22 strictly correlated electrons in a power-law cloud with a dome-shaped core

In continuous three-dimensional space, 22 electrons have a density ρ that is the sum of a part ∝ √(1 − r²/4) for r < 2, holding 1, and a part ∝ (1 + r²/16)⁻⁵, holding 21. Pairs at distance d repel with w = 1/√(d² + 1). V is the least mean repulsion of any plan, a joint distribution of the 22 positions with density ρ.

Bounds on V are rounded outwards (lower ones down, upper ones up), and percentages come from the printed numbers unless stated otherwise.

A first bound uses only ∫r²ρ = 1·2 + 21·9.6 = 203.6. As Σ_{i<j} d² = 22Σ|r_i|² − |Σr_i|², the mean d² of the 231 pairs is at most (2/21)·203.6 ≈ 19.4, and since w is falling and convex in d², V is at least 231 times w at that d²: V ≥ 51.1.

Upper bounds. The mean number N(r) within r is 1, 2, … at r = 0.826, 1.07, 1.25, 1.41, 1.55, 1.68, 1.81, 1.94, 2.08, 2.22, 2.37, 2.52, 2.68, 2.86, 3.04, 3.25, 3.50, 3.78, 4.15, 4.65, 5.52. Cut ρ into 2200 thin shells of equal weight, deal them into 100 equally likely configurations, optimize each one's angles and rotate it at random. Placing electrons at N(r) = t, 1 + t, 2 + t, … for 0 < t < 1 gives V ≤ 66.182, the zigzag t, 2 − t, 2 + t, 4 − t, 4 + t, … gives 66.150, and annealing the deal gives 66.138 (16 s).

Lower bounds. Suppose w ≥ g = u(r) + u(r′) + Σ_{l≤L} K_l(r, r′) P_l(cos θ) at all radii and mutual angles θ, where each kernel K_l is positive semidefinite. Summed over all pairs and self-pairs, its term is a sum of squared multipole moments, which average at least those of ρ (zero for l > 0). So V ≥ 21∫ρu + ½∬ρρK₀ − ½Σ∫ρK_l(r, r). A semidefinite program finds g in 22 radial splines, and interval arithmetic checks it everywhere, lowering it slightly where needed. Gaps to the best plan are relative to its repulsion:
L | unknowns | V ≥ | gap | time | g at r = r′ = 2.4
0 | 253 | 48.655 | 26% | 5 s | 0.204
1 | 506 | 62.249 | 5.9% | 12 s | 0.282 + 0.115 cos θ
2 | 759 | 64.834 | 2.0% | 16 s | 0.304 + 0.149 cos θ + 0.049 P₂
3 | 1012 | 65.850 | 0.44% | 23 s | 0.319 + 0.175 cos θ + 0.080 P₂ + 0.028 P₃
4 | 1265 | 66.059 | 0.12% | 32 s | 0.324 + 0.186 cos θ + 0.094 P₂ + 0.040 P₃ + 0.011 P₄
6 | 1771 | 66.095 | 0.065% | 54 s | 0.327 + 0.192 cos θ + 0.102 P₂ + 0.047 P₃ + 0.017 P₄ + 0.004 P₅
8 | 2277 | no gain | 0.065% | 70 s | 0.327 + 0.192 cos θ + 0.103 P₂ + 0.048 P₃ + 0.018 P₄ + 0.004 P₅
Terms of g under 0.0005 in size are left out.

So 66.095 ≤ V ≤ 66.138. What follows is uncertified. In the best plan, multipole fluctuations account for 5% of the unrounded gap (l = 3), 4% (l = 4), 3% (l = 5) and 4% (l = 7). The rest is any other l, w − g on the plan's pairs, and discretization.

The bound's derivative approximates the Kantorovich potential v = δV/δρ; a trap −v would balance the repulsion. The last three columns are averages over the best plan, for an electron at r and for the count within r:
r | N(r) | ρ | v − v(7.7) | outward force | distance to nearest neighbour | count's variance
0.47 | 0.20 | 0.45 | 5.89 | 0.51 | 1.5 | 0.2
0.69 | 0.60 | 0.42 | 5.76 | 0.72 | 1.5 | 0.2
1.2 | 2.71 | 0.32 | 5.30 | 1.1 | 1.5 | 0.8
1.6 | 5.40 | 0.23 | 4.82 | 1.3 | 1.6 | 0.5
1.9 | 7.71 | 0.17 | 4.44 | 1.3 | 1.7 | 0.7
2.2 | 9.86 | 0.11 | 4.05 | 1.3 | 1.8 | 0.6
2.5 | 11.86 | 0.082 | 3.66 | 1.3 | 2.0 | 0.5
2.9 | 14.25 | 0.051 | 3.17 | 1.2 | 2.1 | 0.7
3.4 | 16.62 | 0.028 | 2.61 | 1.0 | 2.4 | 0.9
4.2 | 19.13 | 0.010 | 1.85 | 0.83 | 2.8 | 0.7
6.2 | 21.41 | 0.00093 | 0.587 | 0.47 | 4.4 | 0.2
7.7 | 21.80 | 0.00018 | 0 | 0.33 | 5.5 | 0.2

How closely the rounded series for g follow w at r = r′ = 2.4:
θ | w | L = 1 | L = 2 | L = 4 | L = 8
15° | 0.847 | 0.393 | 0.492 | 0.628 | 0.658
30° | 0.627 | 0.382 | 0.464 | 0.557 | 0.573
45° | 0.478 | 0.363 | 0.422 | 0.467 | 0.471
60° | 0.385 | 0.340 | 0.372 | 0.385 | 0.384
75° | 0.324 | 0.312 | 0.323 | 0.322 | 0.323
90° | 0.283 | 0.282 | 0.280 | 0.281 | 0.282
105° | 0.254 | 0.252 | 0.246 | 0.254 | 0.254
120° | 0.234 | 0.225 | 0.223 | 0.234 | 0.234
150° | 0.211 | 0.182 | 0.206 | 0.209 | 0.211
180° | 0.204 | 0.167 | 0.204 | 0.203 | 0.204

Each program's dual is a relaxed pair distribution. In any plan 22 + 2⟨Σ_{i<j} P_l(cos θ)⟩ is a mean square, but these distributions need to keep it nonnegative only for l ≤ L:
l | L = 1 | L = 2 | L = 4 | L = 8 | plan
1 | 0.1 | 0.2 | 0.2 | 0.1 | 0.002
2 | −203 | 0.6 | 1.0 | 1.4 | 1.5
3 | 53 | −196 | 0.4 | 0.3 | 0.1
4 | 182 | 171 | 12 | 12 | 10
5 | −14 | 12 | −40 | 3 | 0.3
6 | −101 | 141 | 107 | 39 | 74